Raising a lower bound a few operators at a time: 3 electrons in 3 orbitals of H₃C···Cl···CHO with Cl 2.19 Å from C2 and 2.19 Å from C6

The reacting complex H₃C···Cl···CHO, with Cl 2.19 Å from C2 and 2.19 Å from C6, in a straight line. Bond lengths in Å: C6–O 1.19. We keep 3 electrons in 3 localized ROHF/6-31G orbitals of the doublet, and freeze the other 38. Filled in the mean field: 1 = σ(Cl–C2). Half filled: 2 = sp(C2) + sp(C6) − p(O). Empty: 3 = σ*(Cl–C2).

Let a_p and b_p remove an up and a down electron from orbital p, and E_pq = a_p†a_q + b_p†b_q. Then H = Σ h_pq E_pq + ½ Σ (pq|rs) (E_pq E_rs − δ_qr E_ps) is defined by these rounded integrals, with h_pq = h_qp and (pq|rs) = (qp|rs) = (rs|pq). Any others are set to zero. That can drop small repulsion integrals, apart from their mean field, which we add to h. With that and the rounding, this H is only a model of the active space. Energies are in millihartree.
h11 = −1235, h22 = −811, h33 = −766, h12 = 33, h13 = −80, h23 = 54
(11|11) = 440, (11|22) = 269, (11|33) = 409, (22|22) = 412, (22|33) = 278, (33|33) = 437
(12|12) = 52, (13|13) = 110, (23|23) = 87
(11|12) = 30, (11|13) = 49, (11|23) = −42, (22|12) = −63, (22|23) = 82, (33|12) = 45, (33|13) = −13, (33|23) = −64
(12|13) = −30, (12|23) = −64, (13|23) = 38

E₀ is the lowest energy of this finite-basis H for N↑ = 2 up and N↓ = 1 down electrons. Write u_p = a_p†a_p and d_p = b_p†b_p for the occupations. ⟨H⟩ is linear in the moments, the expectation values of normal-ordered products, which make up the reduced density matrices (RDMs). As H is real, we can take the state to be real, so that a product and its adjoint have the same moment. Minimizing ⟨H⟩ over all values of the moments that meet a chosen set of necessary conditions is a semidefinite program, and gives a lower bound (the variational 2-RDM method, or bootstrap).

The N-representability conditions that we impose are:
- Sum rules: ⟨(N↑ − 2)X⟩ = ⟨(N↓ − 1)X⟩ = 0, where X is 1, a_p†a_q or b_p†b_q.
- Box bounds: a product of occupations has a moment between 0 and 1, and any other moment is within ±0.5.
- ⟨A†A⟩ ≥ 0 for each single operator A that is a product of one or two creators or annihilators.
- The square O†O has ⟨O†O⟩ ≥ 0 for every real combination O of the operators in a chosen basis, so that their moment matrix ⟨A†B⟩ is positive semidefinite. It has a block for each way of changing N↑ and N↓: a†a (with b†b and 1), a†b, b†a, aa, ba, bb, a†a†, a†b†, b†b†, a, b, a† and b†. Complete blocks give the P (pair), Q (hole pair) and G (particle–hole) conditions.

This H is small enough to diagonalize, so we do that first. To make a trial state, we take the main kets of the exact lowest state, and optimize and round their amplitudes. This trial state, which we don't normalize, gives an upper bound. In its kets, pq creates the singlet pair a_p†b_q† + a_q†b_p†, pp creates a_p†b_p†, and a lone p creates a_p†.
ψ = 50|11 2⟩ + 9|12 3⟩ − 7|33 2⟩ − 5|11 3⟩ + 3|13 2⟩ + 3|22 1⟩ − 2|22 3⟩ + 2|33 1⟩
Its energy is U ≈ −2390.399, and its correlation energy, counted from its first ket, is 35. The orbitals hold 1.91, 0.99 and 0.10 electrons. By the gap we mean U minus the lower bound, and by a gain or loss a rise or fall of the lower bound. We also solve with complete blocks beforehand, and use that bound and E₀ to judge our progress and decide when to stop.

We start with these operators in the basis:
Complete blocks: b†b†
The bound is then −4130.

At each step we look for single operators or small groups that would rule out the current minimizer, and shortlist them, mainly by cheap estimates that use ψ. We try each candidate by solving again, and keep the one that raises the bound most per operator. Those that we show or work through are picked afterwards: the winner, and a sample that favours large gains and violations. Choices are made before rounding, and ties or very near ties are broken arbitrarily. Gains, losses and computed bounds follow from the rounded gaps, so a very small gain or loss shows as zero. Moments, matrix entries, weights and other diagnostics are each rounded from unrounded values, so they can disagree in the last digits, or show as zero when small. Numbers are computed in floating point unless they are called proved. Proved bounds are rounded outwards, and the windows between them come from the printed numbers, as do percentages. By the minimizer we mean the optimal moments, taken near their analytic centre if they aren't unique.

The dual solution is a certificate: it writes ⟨H⟩ as the bound plus nonnegative terms, such as weighted squares. A term's slack is its value in ψ, so the slacks add up to the gap and show where the bound, or ψ, falls short. In a tight certificate, an operator's square can therefore have a large weight only if the operator nearly annihilates ψ. A certificate's split into squares isn't unique, so squares that we quote in different places can come from different splits.

Step 1. The gap is 1740. We try 22 candidates, and show 14.
Terms with most slack, taking at most one from each block: 248(0.5 + ⟨u2b2†b3⟩) has 122; 248(0.5 + ⟨d2a2†a3⟩) has 122.
(a) The minimizer has ⟨u2b1†b2⟩ = 0.5 (−0.06 in ψ; coefficient −126 in ⟨H⟩, counting every term with this moment) and ⟨u1b1†b3⟩ = −0.5 (0.06 in ψ; coefficient 98 in ⟨H⟩). For A = a1†b1, B = a1†b3, C = a2†b1 and D = a2†b2,
⟨A†A⟩ = ⟨d1⟩ − ⟨u1d1⟩ = 0
⟨A†B⟩ = ⟨b1†b3⟩ − ⟨u1b1†b3⟩ = 0.64, ⟨B†B⟩ = ⟨d3⟩ − ⟨u1d3⟩ = 0
⟨A†C⟩ = −⟨d1a1†a2⟩ = 0.5, ⟨B†C⟩ = −⟨a1†b1†b3a2⟩ = −0.5, ⟨C†C⟩ = ⟨d1⟩ − ⟨u2d1⟩ = 0
⟨A†D⟩ = −⟨a1†b2†b1a2⟩ = 0.5, ⟨B†D⟩ = −⟨a1†b2†b3a2⟩ = −0.5, ⟨C†D⟩ = ⟨b1†b2⟩ − ⟨u2b1†b2⟩ = −0.70, ⟨D†D⟩ = ⟨d2⟩ − ⟨u2d2⟩ = 0.04
So O = A − B − C − D has ⟨O†O⟩ = −6.6, against less than 0.01 in ψ.
Adding a1†b1, a1†b3, a2†b1 and a2†b2 would constrain ⟨u2b1†b2⟩, ⟨a1†b2†b3a2⟩, ⟨u1b1†b3⟩, ⟨a1†b2†b1a2⟩ and 2 more, whose box-bound terms have slack 104 + 61 + 55 + 54 + 57 = 331. They gain 387.
(b) The minimizer has ⟨u2b1†b2⟩ = 0.5 (−0.06 in ψ; coefficient −126 in ⟨H⟩), ⟨d1⟩ = 0.94, ⟨d2⟩ = 0.04, ⟨u2d1⟩ = 0.94, ⟨u2d2⟩ = 0 and ⟨b1†b2⟩ = −0.20. For O = a2†b1 + a2†b2,
⟨O†O⟩ = [⟨d1⟩ − ⟨u2d1⟩] + [⟨d2⟩ − ⟨u2d2⟩] + 2[⟨b1†b2⟩ − ⟨u2b1†b2⟩] = 0.00 + 0.04 − 1.40 = −1.36, against 0.01 in ψ.
Adding a2†b1 and a2†b2 would constrain ⟨u2b1†b2⟩, whose box-bound term has slack 104. They gain 111.
(c) The minimizer has ⟨a1†a3⟩ = 0.5 (−0.12 in ψ; coefficient −160 in ⟨H⟩), ⟨d1a1†a3⟩ = −0.5 (−0.11 in ψ; coefficient 98 in ⟨H⟩), ⟨u1⟩ = 1, ⟨u3⟩ = 0.04, ⟨u1d1⟩ = 0.94 and ⟨u3d1⟩ = 0. For O = a1†b1† + a3†b1†,
⟨O†O⟩ = [1 − ⟨u1⟩ − ⟨d1⟩ + ⟨u1d1⟩] + [1 − ⟨u3⟩ − ⟨d1⟩ + ⟨u3d1⟩] + 2[⟨d1a1†a3⟩ − ⟨a1†a3⟩] = 0.00 + 0.02 − 2.00 = −1.98, against 0.05 in ψ.
Adding a1†b1† and a3†b1† would constrain ⟨d1a1†a3⟩ and ⟨a1†a3⟩, whose box-bound terms have slack 34 + 6 = 40. They gain 32. The new minimizer satisfies this square mainly by moving ⟨a1†a3⟩ from 0.5 to −0.50.
Gains from other candidates: a1†b1, a2†b1 and a2†b2 → 233; a2†b2 and a3†b2 → 117; b1†a1, b1†a3, b2†a2 and b2†a3 → 179; b3a1, b3a2, b1a3 and b3a3 → 307; b3a1 and b1a3 → 108; b2a2 and b3a2 → 116; b2a2 and b2a3 → 117; a1†b2†, a2†b1† and a2†b2† → 303; a1†b2†, a2†b1†, a2†b2† and a2†b3† → 502; a1†b2† and a2†b2† → 140; a1†b2†, a2†b2† and a2†b3† → 312.
We keep a1†b2†, a2†b1†, a2†b2† and a2†b3†.

Step 2. The gap is 1238. We try 22 candidates, and show 11.
Slack in each block or other part of the certificate, leaving out any that rounds to zero: box bounds 1209, single operators 10, a†b† 7, b†b† 12.
(a) The minimizer has ⟨a2†b1†b2a3⟩ = 0.5 (0.17 in ψ; coefficient −128 in ⟨H⟩), ⟨u2⟩ = 0.99, ⟨u3⟩ = 0.01, ⟨d1⟩ = 0.99, ⟨d2⟩ = 0.00, ⟨u2d1⟩ = 0.98 and ⟨u3d2⟩ = 0.00. For O = a2†b1† − 0.4 a3†b2†,
⟨O†O⟩ = [1 − ⟨u2⟩ − ⟨d1⟩ + ⟨u2d1⟩] + 0.16[1 − ⟨u3⟩ − ⟨d2⟩ + ⟨u3d2⟩] − 0.8⟨a2†b1†b2a3⟩ = 0.00 + 0.16 − 0.40 = −0.24, against 0.047 in ψ.
Adding a3†b2† would constrain ⟨d2a2†a3⟩, ⟨a2†b3†b2a3⟩, ⟨a2†b1†b2a3⟩, ⟨a1†a3⟩ and ⟨d2a1†a3⟩, whose box-bound terms have slack 122 + 89 + 43 + 6 + 6 = 266. It gains 103.
(b) The minimizer has ⟨a1†a2⟩ = 0.5 (−0.02 in ψ; coefficient 66 in ⟨H⟩), ⟨d3a1†a2⟩ = −0.5 (−0.01 in ψ; coefficient 90 in ⟨H⟩), ⟨u1⟩ = 1, ⟨d3⟩ = 0.01, ⟨u1d3⟩ = 0.01 and ⟨u2d3⟩ = 0.01. For O = a1†b3† + a2†b3†,
⟨O†O⟩ = [1 − ⟨u1⟩ − ⟨d3⟩ + ⟨u1d3⟩] + [1 − ⟨u2⟩ − ⟨d3⟩ + ⟨u2d3⟩] + 2[⟨d3a1†a2⟩ − ⟨a1†a2⟩] = 0.00 + 0.01 − 2.00 = −1.99, against 0.09 in ψ.
Adding a1†b3† would constrain ⟨a1†b3†b2a2⟩, ⟨a1†b3†b1a2⟩, ⟨d3a1†a2⟩ and ⟨a1†a2⟩, whose box-bound terms have slack 64 + 30 + 9 + 7 = 110. It gains 118.
(c) The minimizer has ⟨a1†b3†b1a3⟩ = −0.5 (−0.01 in ψ; coefficient 220 in ⟨H⟩) and ⟨u3b1†b2⟩ = −0.5 (−0.02 in ψ; coefficient 90 in ⟨H⟩). For A = a3†b1†, B = a1†b3†, C = a3†b2† and D = a3†b3†,
⟨A†A⟩ = 1 − ⟨u3⟩ − ⟨d1⟩ + ⟨u3d1⟩ = 0.01
⟨A†B⟩ = ⟨a1†b3†b1a3⟩ = −0.5, ⟨B†B⟩ = 1 − ⟨u1⟩ − ⟨d3⟩ + ⟨u1d3⟩ = 0
⟨A†C⟩ = −⟨b1†b2⟩ + ⟨u3b1†b2⟩ = −0.46, ⟨B†C⟩ = ⟨a1†b3†b2a3⟩ = −0.5, ⟨C†C⟩ = 1 − ⟨u3⟩ − ⟨d2⟩ + ⟨u3d2⟩ = 0.99
⟨A†D⟩ = −⟨b1†b3⟩ + ⟨u3b1†b3⟩ = 0.42, ⟨B†D⟩ = −⟨a1†a3⟩ + ⟨d3a1†a3⟩ = 0, ⟨C†D⟩ = −⟨b2†b3⟩ + ⟨u3b2†b3⟩ = 0.50, ⟨D†D⟩ = 1 − ⟨u3⟩ − ⟨d3⟩ + ⟨u3d3⟩ = 0.98
So O = A + 0.9B + 0.6C − 0.4D has ⟨O†O⟩ = −2.0, against 0.52 in ψ.
Adding a1†b3†, a3†b1†, a3†b2† and a3†b3† would constrain ⟨d2a2†a3⟩, ⟨a1†b3†b1a3⟩, ⟨a2†b3†b2a3⟩, ⟨a2†b2†b3a3⟩ and 18 more, whose box-bound terms have slack 122 + 109 + 89 + 87 + 545 = 952. They gain 750.
Gains from other candidates: a1†a3, a2†a3, b1†b2 and b2†b3 → 220; a1†b1, a1†b2, a1†b3 and a3†b2 → 140; a2†b2 and a3†b2 → 124; b1†a1, b1†a3 and b3†a3 → 148; b1†a1 and b3†a3 → 68; b3a1 and b1a3 → 87; b2a2 and b2a3 → 124; a1†b1† → 91.
We keep a1†b3†, a3†b1†, a3†b2† and a3†b3†.

Step 3. The gap is 488. We try 22 candidates.
Terms with most slack: the square of a3†b3† + 0.65 a2†b2† − 0.57 a2†b3† − 0.44 a3†b1† + … with weight 130 has 107; 220(0.5 + ⟨a1†b1†b3a3⟩) has 82.
The off-diagonal moments that lower the minimizer's energy most, relative to ψ, are ⟨a1†a3⟩ = 0.5 (−0.12 in ψ; coefficient −160 in ⟨H⟩), ⟨a1†b1†b3a3⟩ = −0.5 (−0.13 in ψ; coefficient 220 in ⟨H⟩) and ⟨a2†b2†b3a3⟩ = −0.46 (0.00 in ψ; coefficient 174 in ⟨H⟩).
As a check, we then solve for each operator not yet in block a†b†, with these gains: a1†b1† → 297.
The best of these is also the best of our candidates. We keep a1†b1†, which puts a pair into σ(Cl–C2). To see why a1†b1† and a3†b3† go together, note that a1†b1†|33 2⟩ = a3†b3†|11 2⟩. These kets have amplitudes −7 and 50 in ψ, so they cancel in a1†b1† + 0.14 a3†b3†. Its square averages to 0.0015 in ψ, against 0.020 for a1†b1† alone. The new certificate has a1†b1† in the square of a1†b1† + 0.18 a3†b3† + 0.09 a1†b3† + 0.08 a2†b2† + …, with weight 612, and its cross terms with a1†b1† supply all of the coefficient 220 of ⟨a1†b1†b3a3⟩ in ⟨H⟩.

Step 4. The gap is 191.0. We try 22 candidates, and show 8.
Terms with most slack: the square of a3†b3† + 0.65 a2†b2† − 0.48 a2†b3† + 0.23 a1†b2† + … with weight 137 has 110.
(a) The minimizer has ⟨a2†b2†b3a3⟩ = −0.46 (0.00 in ψ; coefficient 174 in ⟨H⟩), ⟨u3⟩ = 0.41, ⟨d2⟩ = 0.02, ⟨u2u3⟩ = 0.03 and ⟨d2d3⟩ = 0. For O = b3†b2 + 0.7 a2†a3,
⟨O†O⟩ = [⟨d2⟩ − ⟨d2d3⟩] + 0.49[⟨u3⟩ − ⟨u2u3⟩] + 1.4⟨a2†b2†b3a3⟩ = 0.02 + 0.19 − 0.64 = −0.43, against 0.058 in ψ.
Adding a2†a3 and b3†b2 gains 46.5.
(b) The minimizer has ⟨u2d2⟩ = 0 and ⟨u3d3⟩ = 0.03. For O = b2a2 + b3a3,
⟨O†O⟩ = ⟨u2d2⟩ + ⟨u3d3⟩ + 2⟨a2†b2†b3a3⟩ = 0.00 + 0.03 − 0.92 = −0.89, against 0.029 in ψ.
Adding b2a2 and b3a3 gains 98.2.
(c) The minimizer has ⟨d3⟩ = 0.05, ⟨u2d3⟩ = 0.02 and ⟨u3d2⟩ = 0.02. For O = a2†b3 − a3†b2,
⟨O†O⟩ = [⟨d3⟩ − ⟨u2d3⟩] + [⟨d2⟩ − ⟨u3d2⟩] + 2⟨a2†b2†b3a3⟩ = 0.03 + 0.00 − 0.92 = −0.89, against 0.009 in ψ.
Adding a2†b3 and a3†b2 gains 102.3.
Gains from other candidates: a2†a3 and d3 → 7.7; a3†a2 and d2 → 8.4; a2†b2 and a2†b3 → 28.1; a2†b2 and a3†b2 → 38.5; a2†b3 and a3†b3 → 26.6.
We keep a2†b3 and a3†b2. The new certificate has a3†b2 in the square of a3†b2 − 0.84 a2†b3, with weight 153.

Step 5. The gap is 88.7. We try 22 candidates, and show 10.
Slack by part: a†b 1, a†b† 82, b†b† 6.
(a) The minimizer has ⟨d2a2†a3⟩ = −0.32 (−0.01 in ψ; coefficient 164 in ⟨H⟩), ⟨d2⟩ = 0.03, ⟨u2d2⟩ = 0.01 and ⟨u3d2⟩ = 0.03. For O = a2†b2 − a3†b2,
⟨O†O⟩ = [⟨d2⟩ − ⟨u2d2⟩] + [⟨d2⟩ − ⟨u3d2⟩] + 2⟨d2a2†a3⟩ = 0.02 + 0.00 − 0.64 = −0.62, against 0.013 in ψ.
Adding a2†b2 gains 9.5.
(b) The minimizer has ⟨a1†b3†b2a3⟩ = −0.17 (0.00 in ψ; coefficient 76 in ⟨H⟩) and ⟨u1d3⟩ = 0.01. For O = b3a1 + 0.9 b2a3,
⟨O†O⟩ = ⟨u1d3⟩ + 0.81⟨u3d2⟩ + 1.8⟨a1†b3†b2a3⟩ = 0.01 + 0.02 − 0.31 = −0.28, against 0.034 in ψ.
Adding b3a1 and b2a3 gains 2.8.
(c) The minimizer has ⟨a2†b3†b2a3⟩ = −0.24 (0.01 in ψ; coefficient 174 in ⟨H⟩), ⟨u2d3⟩ = 0.03 and ⟨u2b2†b3⟩ = 0.08. For O = b2a3 + 0.8 b2a2 + 0.5 b3a2,
⟨O†O⟩ = ⟨u3d2⟩ + 0.64⟨u2d2⟩ + 0.25⟨u2d3⟩ + 1.6⟨d2a2†a3⟩ + ⟨a2†b3†b2a3⟩ + 0.8⟨u2b2†b3⟩ = 0.03 + 0.01 + 0.01 − 0.51 − 0.24 + 0.06 = −0.64, against 0.027 in ψ.
Adding b2a2, b3a2 and b2a3 gains 54.8.
Gains from other candidates: a1†a3 and d2 → 2.9; a2†a3 and d2 → 2.0; a2†a3, d2 and b2†b3 → 19.3; a1†b2 → 6.3; a1†b3 → 1.6; a3†b3 → 13.3; b2a2 and b2a3 → 3.5.
We keep b2a2, b3a2 and b2a3.

Step 6. The gap is 33.9. We try 22 candidates, and show 12.
Slack by part: single operators 0.9, a†b 0.9, ba 3.0, a†b† 24.2, b†b† 4.9.
Terms with most slack: the square of a1†b2† + 0.86 a1†b3† + 0.41 a1†b1† + 0.18 a3†b1† + … with weight 88 has 14; the square of b1†b2† − 0.15 b2†b3† + 0.08 b1†b3† with weight 215 has 5.
(a) The minimizer has ⟨a1†b3†b2a3⟩ = −0.19 (0.00 in ψ; coefficient 76 in ⟨H⟩), ⟨a1†b2†b3a3⟩ = −0.14 (0.01 in ψ; coefficient 76 in ⟨H⟩), ⟨u3⟩ = 0.11, ⟨d2⟩ = 0.08, ⟨d3⟩ = 0.02, ⟨u1u3⟩ = 0.02 and ⟨d2d3⟩ = 0. For O = a1†a3 + b2†b3 + 0.5 b3†b2,
⟨O†O⟩ = [⟨u3⟩ − ⟨u1u3⟩] + [⟨d3⟩ − ⟨d2d3⟩] + 0.25[⟨d2⟩ − ⟨d2d3⟩] + 2⟨a1†b3†b2a3⟩ + ⟨a1†b2†b3a3⟩ = 0.09 + 0.02 + 0.02 − 0.38 − 0.14 = −0.39, against 0.076 in ψ.
Adding a1†a3, b2†b3 and b3†b2 gains 7.5.
(b) The minimizer has ⟨u1d2⟩ = 0.02 and ⟨u3d3⟩ = 0.02. For O = a3†b3 − 0.9 a1†b2,
⟨O†O⟩ = [⟨d3⟩ − ⟨u3d3⟩] + 0.81[⟨d2⟩ − ⟨u1d2⟩] + 1.8⟨a1†b3†b2a3⟩ = 0.00 + 0.05 − 0.34 = −0.29, against 0.008 in ψ.
Adding a1†b2 and a3†b3 gains 14.6, and separately they gain 4.1 and 4.5.
(c) The minimizer has ⟨u1d3⟩ = 0.01 and ⟨u3d2⟩ = 0.07. For O = b3a1 + 0.9 b2a3,
⟨O†O⟩ = ⟨u1d3⟩ + 0.81⟨u3d2⟩ + 1.8⟨a1†b3†b2a3⟩ = 0.01 + 0.06 − 0.34 = −0.27, against 0.034 in ψ.
Adding b3a1 gains 6.8.
Gains from other candidates: a1†a3, d2 and b2†b3 → 6.7; a1†a3 and b2†b3 → 4.1; a1†b1 → 4.8; a1†b3 → 5.1; a2†b2 → 4.1; a3†b1 → 0.6; b2a1 → 6.0; b1a3 → 1.3; b3a3 → 5.2.
We keep a1†b2 and a3†b3. The operator a3†b3 + 0.7 a3†b2 takes an electron from the combination of orbitals φ3 + 0.7φ2 (where φ_p is orbital p), which holds only 0.013 down electrons. So its square averages to only 0.00030 in ψ, against 0.0033 for a3†b3 alone. The new certificate has a3†b3 in the square of a3†b3 + 0.39 a2†b3 + 0.32 a3†b2 − 0.3 a1†b2, with weight 103, and its cross terms with a3†b3 supply 62 of the coefficient 76 of ⟨a1†b3†b2a3⟩ in ⟨H⟩.

Step 7. The gap is 19.28. We try 19 candidates, and show 10.
Terms with most slack: the square of a1†b2† + 0.94 a1†b1† + 0.79 a2†b1† − 0.46 a2†b2† + … with weight 133 has 8.4; the square of b2a3 + b3a2 + 0.97 b2a2 with weight 85 has 3.5; the square of b1†b2† + 0.42 b1†b3† − 0.21 b2†b3† with weight 90 has 3.4.
(a) The minimizer has ⟨a2†b3†b2a3⟩ = −0.035 (0.01 in ψ; coefficient 174 in ⟨H⟩), ⟨u2b1†b3⟩ = 0.12 (0.07 in ψ; coefficient 0 in ⟨H⟩), ⟨u2d1⟩ = 0.89, ⟨u2d3⟩ = 0.03, ⟨u3d2⟩ = 0.06 and ⟨a2†b1†b2a3⟩ = 0.20. For O = b3a2 + b2a3 − 0.3 b1a2,
⟨O†O⟩ = ⟨u2d3⟩ + ⟨u3d2⟩ + 0.09⟨u2d1⟩ + 2⟨a2†b3†b2a3⟩ − 0.6⟨u2b1†b3⟩ − 0.6⟨a2†b1†b2a3⟩ = 0.030 + 0.060 + 0.080 − 0.070 − 0.072 − 0.120 = −0.092, against 0.015 in ψ.
Adding b1a2 gains 4.94.
(b) The minimizer has ⟨u3d3⟩ = 0.033 (0.020 in ψ), ⟨d2⟩ = 0.07, ⟨d3⟩ = 0.037 and ⟨u2d2⟩ = 0.02. For O = a3†b3 − 0.5 a2†b2,
⟨O†O⟩ = [⟨d3⟩ − ⟨u3d3⟩] + 0.25[⟨d2⟩ − ⟨u2d2⟩] + ⟨a2†b3†b2a3⟩ = 0.0040 + 0.0125 − 0.0350 = −0.0185, against 0.021 in ψ.
Adding a2†b2 gains 6.09.
(c) The minimizer has ⟨u3b1†b2⟩ = −0.044 (−0.021 in ψ; coefficient 90 in ⟨H⟩), ⟨u3d1⟩ = 0 (0.022 in ψ) and ⟨a2†b3†b1a3⟩ = −0.023. For O = b1a3 + 0.6 b3a2 + 0.6 b2a3,
⟨O†O⟩ = ⟨u3d1⟩ + 0.36⟨u2d3⟩ + 0.36⟨u3d2⟩ + 1.2⟨a2†b3†b1a3⟩ + 1.2⟨u3b1†b2⟩ + 0.72⟨a2†b3†b2a3⟩ = 0.000 + 0.011 + 0.022 − 0.028 − 0.053 − 0.025 = −0.073, against 0.017 in ψ.
Adding b1a3 gains 6.25.
Gains from other candidates: a1†a3 and b3†b2 → 0.58; a2†a3, b2†b1 and b2†b3 → 5.13; a1†b1 → 4.83; a1†b3 → 3.35; a2†b1 → 5.36; b1a2, b1a3 and b3a3 → 14.83; b3a3 → 0.40.
We keep b1a3, which takes a pair from σ(Cl–C2) and σ*(Cl–C2). Since b1a3 takes an electron from the nearly empty σ*(Cl–C2), it nearly annihilates ψ, and its square averages to only 0.022 there. The new certificate has b1a3 in the square of b1a3 + 0.93 b2a3 + 0.9 b3a2 + 0.54 b2a2, with weight 100.

Step 8. The gap is 13.03. We try 22 candidates, and show 12.
Terms with most slack: the square of a2†b1† + 0.92 a1†b1† + 0.72 a1†b2† + 0.32 a3†b3† + … with weight 168 has 5.4; the square of b1a3 + 0.93 b2a3 + 0.9 b3a2 + 0.54 b2a2 with weight 100 has 2.4.
(a) The minimizer has ⟨a1†b2†b3a3⟩ = −0.05 (0.01 in ψ; coefficient 76 in ⟨H⟩). For A = a1†b3, B = a3†b2, C = a3†b1 and D = a2†b2,
⟨A†A⟩ = ⟨d3⟩ − ⟨u1d3⟩ = 0.014
⟨A†B⟩ = −⟨a1†b2†b3a3⟩ = 0.051, ⟨B†B⟩ = ⟨d2⟩ − ⟨u3d2⟩ = 0.01
⟨A†C⟩ = −⟨a1†b1†b3a3⟩ = 0.16, ⟨B†C⟩ = ⟨b1†b2⟩ − ⟨u3b1†b2⟩ = −0.05, ⟨C†C⟩ = ⟨d1⟩ − ⟨u3d1⟩ = 0.89
⟨A†D⟩ = −⟨a1†b2†b3a2⟩ = −0.01, ⟨B†D⟩ = −⟨d2a2†a3⟩ = 0.02, ⟨C†D⟩ = −⟨a2†b1†b2a3⟩ = −0.19, ⟨D†D⟩ = ⟨d2⟩ − ⟨u2d2⟩ = 0.05
So O = A − 0.8B − 0.2C − 0.1D has ⟨O†O⟩ = −0.11, against less than 0.001 in ψ.
Adding a1†b3, a2†b2 and a3†b1 gains 12.77, and separately they gain 2.31, 2.98 and 4.18.
(b) The minimizer has ⟨a2†b3†b2a3⟩ = −0.03 (0.01 in ψ; coefficient 174 in ⟨H⟩) and ⟨b1†b3⟩ = 0.14 (0.07 in ψ; coefficient −160 in ⟨H⟩). For A = a3†b3, B = a2†b2 and C = a3†b1,
⟨A†A⟩ = ⟨d3⟩ − ⟨u3d3⟩ = 0.01
⟨A†B⟩ = −⟨a2†b3†b2a3⟩ = 0.033, ⟨B†B⟩ = ⟨d2⟩ − ⟨u2d2⟩ = 0.05
⟨A†C⟩ = ⟨b1†b3⟩ − ⟨u3b1†b3⟩ = 0.10, ⟨B†C⟩ = −⟨a2†b1†b2a3⟩ = −0.19, ⟨C†C⟩ = ⟨d1⟩ − ⟨u3d1⟩ = 0.89
So O = A − 0.8B − 0.3C has ⟨O†O⟩ = −0.082, against 0.0085 in ψ.
Adding a2†b2 and a3†b1 gains 9.24, and separately they gain 2.98 and 4.18.
Gains from other candidates: a2†a3, b2†b1 and b2†b3 → 2.47; a3†a1, d1 and b1†b3 → 1.74; a1†b1 → 4.27; a1†b3 → 2.31; a2†b2 → 2.98; a3†b1 → 4.18; b1a1 → 0.72; b2a1, b1a2 and b3a3 → 9.72; b1a2 → 2.05; b1a2 and b3a3 → 8.58.
We keep a2†b2 and a3†b1. Note that a2†b2|12 3⟩ = −a3†b1|11 2⟩. These kets have amplitudes 9 and 50 in ψ, so they cancel in a2†b2 + 0.18 a3†b1. Its square averages to 0 in ψ, against 0.030 for a2†b2 alone. The new certificate has a3†b1 in the square of a3†b3 + 0.93 a2†b3 − 0.58 a2†b2 − 0.18 a3†b1 + …, with weight 158, and its cross terms with a3†b1 supply 54 of the coefficient 76 of ⟨a2†b1†b3a3⟩ in ⟨H⟩.

Step 9. The gap is 3.79. We try 16 candidates, and show 11.
Terms with most slack: the square of a1†b2† + 0.8 a1†b1† − 0.39 a2†b2† + 0.38 a2†b1† + … with weight 212 has 2.3; the square of b1a3 + 0.69 b2a3 + 0.27 b2a2 + 0.09 b3a2 with weight 102 has 0.8.
(a) The minimizer has ⟨a1†b2†b3a3⟩ = −0.053 (0.01 in ψ; coefficient 76 in ⟨H⟩), ⟨d2⟩ = 0.04, ⟨d3⟩ = 0.02, ⟨u1d3⟩ = 0.00 and ⟨u3d2⟩ = 0.04. For O = a3†b2 − 0.9 a1†b3,
⟨O†O⟩ = [⟨d2⟩ − ⟨u3d2⟩] + 0.81[⟨d3⟩ − ⟨u1d3⟩] + 1.8⟨a1†b2†b3a3⟩ = 0.000 + 0.016 − 0.095 = −0.079, against 0.032 in ψ.
Adding a1†b3 gains 3.53.
(b) The minimizer has ⟨u1d2⟩ = 0.03 and ⟨u3d3⟩ = 0.016. For O = b3a3 + 0.8 b2a1,
⟨O†O⟩ = ⟨u3d3⟩ + 0.64⟨u1d2⟩ + 1.6⟨a1†b2†b3a3⟩ = 0.016 + 0.019 − 0.085 = −0.050, against 0.053 in ψ.
Adding b2a1 and b3a3 gains 3.17, and separately they gain 0.29 and 2.31.
(c) The minimizer has ⟨a1†b1†b3a3⟩ = −0.147 (−0.129 in ψ; coefficient 220 in ⟨H⟩) and ⟨d3⟩ = 0.0202 (0.0228 in ψ). For A = b1†b3 and B = a3†a1,
⟨A†A⟩ = ⟨d3⟩ − ⟨d1d3⟩ = 0.0202
⟨A†B⟩ = ⟨a1†b1†b3a3⟩ = −0.147, ⟨B†B⟩ = ⟨u1⟩ − ⟨u1u3⟩ = 0.93
So O = A + 0.16B has ⟨O†O⟩ = −0.0030, against 0.0053 in ψ.
Adding a3†a1 and b1†b3 gains 0.09.
Gains from other candidates: u1, a1†a3 and b3†b2 → 0.41; a1†a3, b3†b1 and b3†b2 → 1.30; a1†b1 → 2.24; a2†b1 → 0.43; b1a1, b2a1 and b3a3 → 3.69; b3a1 → 1.12; b1a2 → 0.28; b3a3 → 2.31.
We keep a1†b3, which moves an electron from σ*(Cl–C2) to σ(Cl–C2) and flips its spin. Note that a1†b3|33 2⟩ = −a3†b1|11 2⟩. These kets have amplitudes −7 and 50 in ψ, so they cancel in a1†b3 − 0.14 a3†b1. Its square averages to 0 in ψ, against 0.018 for a1†b3 alone. The new certificate has a1†b3 in the square of a1†b3 + 0.16 a3†b3 − 0.15 a3†b1 − 0.08 a1†b2 + …, with weight 653, and its cross terms with a1†b3 supply 196 of the coefficient 220 of ⟨a1†b1†b3a3⟩ in ⟨H⟩.

With 20 operators added, the bound is −2390.655 and the gap is 0.256. We stop here, because little is left to gain in this way.

Gains from completing one block: a†a → 0.158; a†b → 0.158; b†a → 0.000; aa → 0.000; ba → 0.158; bb → 0.000; a†a† → 0.000.
Completing every block, which gives all of P, Q and G, would leave a gap of 0.098. Adding the T1 and T2 conditions as well, ⟨O†O + OO†⟩ ≥ 0 for every cubic O, would leave 0.098.

To see which of the first 8 choices still matter, we take each out of the final basis in turn:
operators | gain when added | loss if removed now
a1†b2†, a2†b1†, a2†b2†, a2†b3† | 502 | 369
a1†b3†, a3†b1†, a3†b2†, a3†b3† | 750 | 262.6
a1†b1† | 297 | 136.9
a2†b3, a3†b2 | 102.3 | 44.1
b2a2, b3a2, b2a3 | 54.8 | 0.040
a1†b2, a3†b3 | 14.6 | 9.82
b1a3 | 6.25 | 0.040
a2†b2, a3†b1 | 9.24 | 10.46

For a proof in whole numbers, we take the conditions that we chose, and leave out operators or split blocks wherever that loses little. We then search for whole numbers near their sum-of-squares certificate for 20⟨H⟩, by lattice reduction and simulated annealing. Each Gram matrix Z below is given by its lower triangle. It is positive semidefinite, since in Gaussian elimination every pivot is positive, and so Σ Z_AB ⟨A†B⟩ ≥ 0.

a1†b3: 12522
a3†b3: 1769 6796
a2†b3: 91 877 3936
a1†b2: −1053 −494 −1020 2335
a3†b2: −523 588 −1530 1711 1878
a2†b2: 299 −1391 −917 69 −210 725
a3†b1: −1871 −950 −558 429 250 211 416
Pivots: 12522, 6546, 3821, 1984, 264, 9.4, 0.02

b2a2: 4344
b2a3: 1549 554
b3a2: 1218 433 344
b1a3: 658 235 183 105
Pivots: 4344, 1.7, 1.4, 4.2

a1†b3†: 6541
a2†b1†: −600 6352
a2†b2†: −2300 −1925 5086
a1†b1†: 1860 0 1040 3900
a3†b1†: 2200 −579 −1938 −960 2314
a1†b2†: −1275 1040 −1791 −65 −600 2308
a2†b3†: 391 880 123 −600 577 −981 863
a3†b2†: 266 −1069 142 −171 250 −229 −84 200
a3†b3†: −431 202 210 329 −330 237 −142 −74 98
Pivots: 6541, 6297, 3553, 2503, 730, 107, 6.2, 0.11, 0.002

Sum rules: (N↑ − 2)(−9978 + 3250 u1 + 280 a1†a2 + 2560 a1†a3 + 1090 u2 − 480 a2†a3 + 2730 u3 + 6177 d1 + 1330 b1†b2 − 1760 b1†b3 + 6684 d2 − 1236 b2†b3 + 15438 d3) + (N↓ − 1)(−196 − 1277 u1 + 1200 a1†a2 + 3880 a1†a3 − 7149 u2 − 522 a2†a3 − 7830 d1 + 280 b1†b2 + 2560 b1†b3 − 9974 d2 − 480 b2†b3 − 8315 d3)
Subtract the averages of all these from 20⟨H⟩. For example, these coefficients of 20⟨H⟩ split as follows:
⟨a1†a3⟩: −3200 = 3240 (a†b†) − 6440 (sum rules)
⟨a2†a3⟩: 2160 = 1158 (a†b†) + 1002 (sum rules)
⟨b1†b3⟩: −3200 = −1900 (a†b) − 4820 (a†b†) + 3520 (sum rules)
⟨u2a1†a3⟩: 2560 = 2560 (sum rules)
⟨d1a1†a3⟩: 1960 = −1920 (a†b†) + 3880 (sum rules)
⟨a1†b1†b3a3⟩: 4400 = 3742 (a†b) + 658 (a†b†)
⟨d1a2†a3⟩: −1680 = −1158 (a†b†) − 522 (sum rules)
⟨a2†b1†b2a3⟩: −2560 = −422 (a†b) − 2138 (a†b†)
The remainder is −47814 + 22144⟨d1d2⟩ + 22125⟨d1d3⟩ + 22109⟨d2d3⟩, which by the box bounds is at least −47814.
So E₀ ≥ −47814/20. The computed bound was −2390.655, so this shorter proof gives up 0.045.

With the trial state, we have proved −2390.700 ≤ E₀ ≤ −2390.398, a window of 0.302, or 0.86% of ψ's correlation energy. Our earlier diagonalization gave E₀ ≈ −2390.497, so the lower bound is off by 0.203 and the upper by 0.099.